Handy–Bessis bounds for the double well x¹⁰ + 2x⁸ + x⁶ + 10x⁴ − x²

A particle on the whole line has H = ½p² + V, with V = x¹⁰ + 2x⁸ + x⁶ + 10x⁴ − x² and ħ = m = 1. V has local minima of −0.0249 at x ≈ ±0.223; a local maximum of 0 at x = 0. Bound the lowest level, E₀.

Bounds, including derived ones, are rounded outwards (lower ones down, upper ones up). Widths come from the printed numbers.

The lowest state has no node, so μₜ = ∫xᵗψ dx are the moments of a positive measure. For a test function h, (H − E)h = R with
  R = −0.5h″ + (x¹⁰ + 2x⁸ + x⁶ + 10x⁴ − x² − E)h.
At E = E₀, ∫Rψ dx = 0. Taking h = xᵗ for even t gives
  μₜ₊₁₀ + 2μₜ₊₈ + μₜ₊₆ + 10μₜ₊₄ − μₜ₊₂ − Eμₜ − 0.5t(t − 1)μₜ₋₂ = 0
With μ₀ = 1, in terms of E, μ₂, μ₄, μ₆ and μ₈,
  μ₁₀ = E + μ₂ − 10μ₄ − μ₆ − 2μ₈
  μ₁₂ = 1 − 2E − 2μ₂ + Eμ₂ + 21μ₄ − 8μ₆ + 3μ₈
  μ₁₄ = −2 + 3E + 9μ₂ − 2Eμ₂ − 32μ₄ + Eμ₄ + 18μ₆ − 14μ₈
  μ₁₆ = 3 − 14E − 26μ₂ + 3Eμ₂ + 158μ₄ − 2Eμ₄ − 18μ₆ + Eμ₆ + 46μ₈
  μ₁₈ = −14 + 46E + 64μ₂ − 14Eμ₂ − 504μ₄ + 3Eμ₄ + 125μ₆ − 2Eμ₆ − 110μ₈ + Eμ₈

Their Hankel matrix must be positive. For instance,
  μ₆μ₁₀ − μ₈² = Eμ₆ + μ₂μ₆ − 10μ₄μ₆ − μ₆² − 2μ₆μ₈ − μ₈² ≥ 0
  μ₈μ₁₂ − μ₁₀² = −E² − 2Eμ₂ + 20Eμ₄ + 2Eμ₆ + μ₈ + 2Eμ₈ − μ₂² + 20μ₂μ₄ + 2μ₂μ₆ + 2μ₂μ₈ + Eμ₂μ₈ − 100μ₄² − 20μ₄μ₆ − 19μ₄μ₈ − μ₆² − 12μ₆μ₈ − μ₈² ≥ 0
Where that fails, some h has R > 0, which the integral above forbids at E₀. At E = 1.1,
  h = x⁴ − 3x² + 2.44
  h″ = 12x² − 6
  R = x¹⁴ − x¹² − 2.56x¹⁰ + 11.88x⁸ − 28.56x⁶ + 26.3x⁴ − 5.14x² + 0.316
R is positive, with minimum 0.031 at x ≈ ±0.346. As h > 0 too, the local energy E + R/h exceeds E, and E₀ > 1.1 (Barta).
At E = 1.7,
  h = x⁶ − 6x⁴ + 12x² − 7.3
  h″ = 30x⁴ − 72x² + 24
  R = x¹⁶ − 4x¹⁴ + x¹² + 20.7x¹⁰ − 63.6x⁸ + 117x⁶ − 89.8x⁴ + 22.9x² + 0.41
R is positive, with minimum 0.41 at x ≈ ±0.783. Here h changes sign at x ≈ ±1.05. Kept only where h < 0, so that hR < 0, the test function is a trial state of energy below E, so E₀ < 1.7.
The table has the best bounds found as more moments are used, each with an exactly checked h. Diagonalization guides the search for E. The interval's width is relative to the first excitation energy, E₁ − E₀ ≈ 3.79.

moments up to | largest parity block | E₀ | width | seconds
x¹⁰ | 3 | ≥ −0.1 | — | 0.03
x¹² | 4 | ≥ −0.1 | — | 0.03
x¹⁴ | 4 | ≥ 1.18 | — | 0.04
x¹⁶ | 5 | [1.18, 1.61] | 0.11 | 0.04
x²⁰ | 6 | [1.366, 1.47] | 0.027 | 0.05
x²⁴ | 7 | [1.3770, 1.3795] | 6.6×10⁻⁴ | 0.07
x²⁸ | 8 | [1.37850, 1.37884] | 9.0×10⁻⁵ | 0.08
x³² | 9 | [1.378688, 1.3787307] | 1.1×10⁻⁵ | 0.1
x⁴⁰ | 11 | [1.37872597, 1.37872630] | 8.7×10⁻⁸ | 0.2

Any positive factor may multiply both the measure and the test function, which changes the recursion. With moments up to x¹⁶, and factors scaled to the diagonalized state's size:

factor | E₀ | width
exp(−0.8x²) | [1.31, 1.74] | 0.11
exp(−2x²) | [1.27, 1.427] | 0.041
exp(−5x²) | [1.31, 1.82] | 0.13
exp(−x⁴) | [1.15, 1.44] | 0.077
exp(−3x⁴) | ≤ 1.65 | —
exp(−7x⁴) | ≤ 2.1 | —

With the factor exp(−2x²),
  R = −0.5h″ + 4xh′ + (x¹⁰ + 2x⁸ + x⁶ + 10x⁴ − 9x² + 2 − E)h
  μₜ₊₁₀ + 2μₜ₊₈ + μₜ₊₆ + 10μₜ₊₄ − 9μₜ₊₂ + [2(2t + 1) − E]μₜ − 0.5t(t − 1)μₜ₋₂ = 0
At E = 1.372,
  h = x⁸ − 1.7x⁶ − 2x⁴ + 2.17x² + 3.48
  h′ = 8x⁷ − 10.2x⁵ − 8x³ + 4.34x
  h″ = 56x⁶ − 51x⁴ − 24x² + 4.34
  R = x¹⁸ + 0.3x¹⁶ − 4.4x¹⁴ + 6.47x¹² − 20.18x¹⁰ + 37.058x⁸ − 26.6876x⁶ + 7.514x⁴ − 0.59724x² + 0.01544
R is positive, with minimum 0.0012 at x ≈ ±0.231. Also h > 0, so E₀ > 1.372.
At E = 1.47,
  h = x⁴ − 0.7x² − 1.1
  h′ = 4x³ − 1.4x
  h″ = 12x² − 1.4
  R = x¹⁴ + 1.3x¹² − 1.5x¹⁰ + 7.1x⁸ − 17.1x⁶ + 11.83x⁴ − 2.071x² + 0.117
R is positive, with minimum 0.010 at x ≈ ±0.338. Here h changes sign at x ≈ ±1.21, so E₀ < 1.47.

moments up to | E₀ with this factor | width | seconds
x¹⁰ | ≥ 0.1 | — | 0.02
x¹² | [1.03, 2.6] | 0.41 | 0.03
x¹⁴ | [1.03, 1.45] | 0.11 | 0.04
x¹⁶ | [1.27, 1.427] | 0.041 | 0.04
x²⁰ | [1.3750, 1.388] | 0.0034 | 0.05
x²⁴ | [1.3777, 1.37908] | 3.6×10⁻⁴ | 0.06
x²⁸ | [1.378685, 1.37885] | 4.4×10⁻⁵ | 0.08
x³² | [1.378712, 1.3787312] | 5.1×10⁻⁶ | 0.1
x⁴⁰ | [1.37872601, 1.37872630] | 7.7×10⁻⁸ | 0.2

E₀ is concave in the coefficient of x⁴ in V, with slope ⟨x⁴⟩. The same method gives E₀ ≥ 1.3331934 at 9 and E₀ ≥ 1.4220025 at 11. The chords to E₀ ≤ 1.37872630 at 10 put ⟨x⁴⟩ in [0.0432, 0.0456], and diagonalization gives 0.0444.

Perturbation theory about the oscillator 8x², whose lowest state is exp(−2x²), multiplies that state by 1 + h₁ + h₂ + …, with
  h₁ = (268785x² − 378900x⁴ − 76480x⁶ − 48000x⁸ − 12288x¹⁰)/491520
Its partial sums, of the terms as rounded, compare with the best bounds on E₀ as follows.

order | energy term | sum | (sum − nearer bound)/(E₁ − E₀)
0 and 1 | 47617/32768 ≈ 1.4532 | 1.4532 | 0.020
2 | ≈ −0.2779 | 1.1753 | −0.054
3 | ≈ 2.6614 | 3.8367 | 0.65
4 | ≈ −84.1612 | −80.3245 | −22

Let E* be the lowest level for odd states. With test functions x exp(−2x²) h,
  R = −0.5h″ + (4x − x⁻¹)h′ + (x¹⁰ + 2x⁸ + x⁶ + 10x⁴ − 9x² + 6 − E)h
  μₜ₊₁₀ + 2μₜ₊₈ + μₜ₊₆ + 10μₜ₊₄ − 9μₜ₊₂ + [2(2t + 3) − E]μₜ − 0.5t(t + 1)μₜ₋₂ = 0
  μ₁₀ = −6 + E + 9μ₂ − 10μ₄ − μ₆ − 2μ₈
  μ₁₂ = 15 − 2E − 32μ₂ + Eμ₂ + 29μ₄ − 8μ₆ + 3μ₈
  μ₁₄ = −24 + 3E + 65μ₂ − 2Eμ₂ − 70μ₄ + Eμ₄ + 26μ₆ − 14μ₈
At E = 4.9,
  h = x⁶ − 4x⁴ + 1.8x² + 5.2
  h′ = 6x⁵ − 16x³ + 3.6x
  h″ = 30x⁴ − 48x² + 3.6
  R = x¹⁶ − 2x¹⁴ − 5.2x¹² + 14.8x¹⁰ − 36.8x⁸ + 84.3x⁶ − 53.6x⁴ + 9.58x² + 0.32
R is positive, with minimum 0.15 at x ≈ ±0.646. Also h > 0, so E* > 4.9.
At E = 5.35,
  h = x⁸ − 20x⁶ + 200x⁴ − 60x² − 240
  h′ = 8x⁷ − 120x⁵ + 800x³ − 120x
  h″ = 56x⁶ − 600x⁴ + 2400x² − 120
  R = x¹⁸ − 18x¹⁶ + 161x¹⁴ + 330x¹² − 369x¹⁰ + 1672.65x⁸ − 3169x⁶ + 1890x⁴ − 359x² + 24
R is positive, with minimum 1.0 at x ≈ ±0.861. Here h changes sign at x ≈ ±1.16, so E* < 5.35.
Moments up to x⁴⁰ put E* in [5.16927189, 5.16927274], and E* − E₀ in [3.79054559, 3.79054673].